Lowest energy at 3 flux quanta per cell in an oblique lattice with plane group p1

A spinless charge in the infinite plane has H = (−i∇ − A)² + V, with

V = 0.1 C₁ + 0.1 C₂ + 0.05 C₃
C₁ = cos x
C₂ = sin y
C₃ = cos(x + y)

The coordinates are the phases bᵢ·r of the cell's reciprocal basis, so ∇² = ∂x² + 0.5∂x∂y + 1.25∂y², with energies in units of ħ²b₁²/2m. Reciprocal vectors G = (h, j) have integer entries, and |G|² = h² + 0.5hj + 1.25j². Lengths are in units of 1/b₁. The field B = curl A is uniform, and B times the cell's area is 2π × 3. Bound the bottom E₀ of the spectrum.

Bounds are rounded outwards (lower ones down, upper ones up) unless marked ≈, and the factors exp(−X/2) and √(1 − exp(−X)) below are rounded up. Percentages come from the printed numbers.

The cell's area is 4π²/√1.1875, so B ≈ 0.52030523, and without V the Landau levels are (2n + 1)B. Term by term V ≥ −(0.1×1 + 0.1×1 + 0.05×1) = −0.25, and subdividing the cell proves V ≥ v = −0.221. Hence E₀ ≥ B + v ≥ 0.2993. By the diamagnetic inequality, E₀ is also at least its value with no field, which plane waves put above −0.0095. To mix the two, let K = (−i∇ − A)² ≥ B and write H = 0.9K + (0.1K + V). The bracket is at least the bottom of −0.1∇² + V, which plane waves put above −0.0764. So E₀ ≥ 0.9B − 0.0764 ≥ 0.3918, better than either.

Let P project on the lowest Landau level. It turns a wave exp(iG·r) into exp(−X/2) times a unitary, with X = |G|²/2B. These are the waves of V and V²:

wave | G² | sum of coefficients' sizes ≤ | X | exp(−X/2) ≤
C₁ | 1 | 1 | 0.961 | 0.619
C₂ | 1.25 | 1 | 1.201 | 0.549
C₃ | 2.75 | 1 | 2.643 | 0.267
C₄ = sin x | 1 | 1 | 0.961 | 0.619
C₅ = cos y | 1.25 | 1 | 1.20 | 0.549
C₆ = sin(x − y) | 1.75 | 1 | 1.68 | 0.432
C₇ = sin(x + y) | 2.75 | 1 | 2.643 | 0.267
C₈ = cos 2x | 4 | 1 | 3.84 | 0.147
C₉ = cos 2y | 5 | 1 | 4.80 | 0.091
C₁₀ = cos(2x + y) | 6.25 | 1 | 6.01 | 0.050
C₁₁ = sin(x + 2y) | 7 | 1 | 6.73 | 0.035
C₁₂ = cos(2x + 2y) | 11 | 1 | 10.57 | 0.006

So ‖PVP‖ ≤ 0.1×0.619 + 0.1×0.549 + 0.05×0.267 = 0.13015. Each wave leaks out of the level with amplitude √(1 − exp(−X)), so the squared coupling to higher levels is at most (0.1×0.786 + 0.1×0.837 + 0.05×0.964)² ≤ 0.0444. It's also at most ‖PV²P‖, and
V² = 0.01125 − 0.005 C₄ + 0.005 C₅ − 0.01 C₆ + 0.01 C₇ + 0.005 C₈ − 0.005 C₉ + 0.005 C₁₀ + 0.005 C₁₁ + 0.00125 C₁₂
makes that at most 0.01125 + 0.005×0.619 + 0.005×0.549 + 0.01×0.432 + 0.01×0.267 + 0.005×0.147 + 0.005×0.091 + 0.005×0.05 + 0.005×0.035 + 0.00125×0.006 ≤ 0.0258. The two blocks of H are at least B − 0.13015 ≥ 0.39015 and 3B + v ≥ 1.33991. The 2×2 matrix with that diagonal and squared coupling 0.0258 gives E₀ ≥ 0.3637, which is no improvement. From above, the level's Gaussian state damps each wave by exp(−X). Centred at (1, 3/2)π, where C₁ ≈ −1.00, C₂ ≈ −1.00 and C₃ ≈ 0, it gives E₀ ≤ 0.4520.

The unitaries for (1, 0) and (0, 1) commute up to exp(±2πi × 1/3), so they reduce to 3×3 clock and shift matrices, times phases exp(iθ₁) and exp(iθ₂). Now let P keep N levels. At each θ, Ritz's method gives an upper bound. Any E < (2N + 1)B + v is a lower one if no eigenvalue falls below it on subtracting [PV²P − (PVP)²]/[(2N + 1)B + v − E] (Schur). The best state's energy is stationary in θ, so a grid of half-spacing δ misses it by at most ½Σ|V(G)|(|h| + |j|)²δ² ≈ 0.200δ², an allowance that the lower bounds include.

N | (2N + 1)B + v | E₀ ≥ | E₀ ≤ | width/(B − E₀) | allowance for θ | time
1 | 1.34 | 0.4317 | 0.4397 | 9.4% | 7.5×10⁻⁵ | 0.1 s
2 | 2.38 | 0.4348 | 0.4374 | 3.1% | 8.4×10⁻⁶ | 0.2 s
4 | 4.46 | 0.43529 | 0.43551 | 0.26% | 8.4×10⁻⁶ | 0.3 s
8 | 8.62 | 0.4353154 | 0.4353255 | 0.012% | 8.4×10⁻⁶ | 0.4 s

So 0.4353154 ≤ E₀ ≤ 0.4353255, and the lattice lowers the energy by between 0.0849797 and 0.0849899. The lowest level's upper bound alone finds 95% of the proved 0.0849797. At other fields:

flux quanta | B | E₀ | B − E₀
0 | 0 | [−0.0095, −0.0094] | [0.0094, 0.0095]
2 | 0.34687 | [0.2785, 0.2788] | [0.0680, 0.0684]
3 | 0.52030523 | [0.4353154, 0.4353255] | [0.0849797, 0.0849899]
6 | 1.04061 | [0.9157, 0.9160] | [0.1246, 0.1250]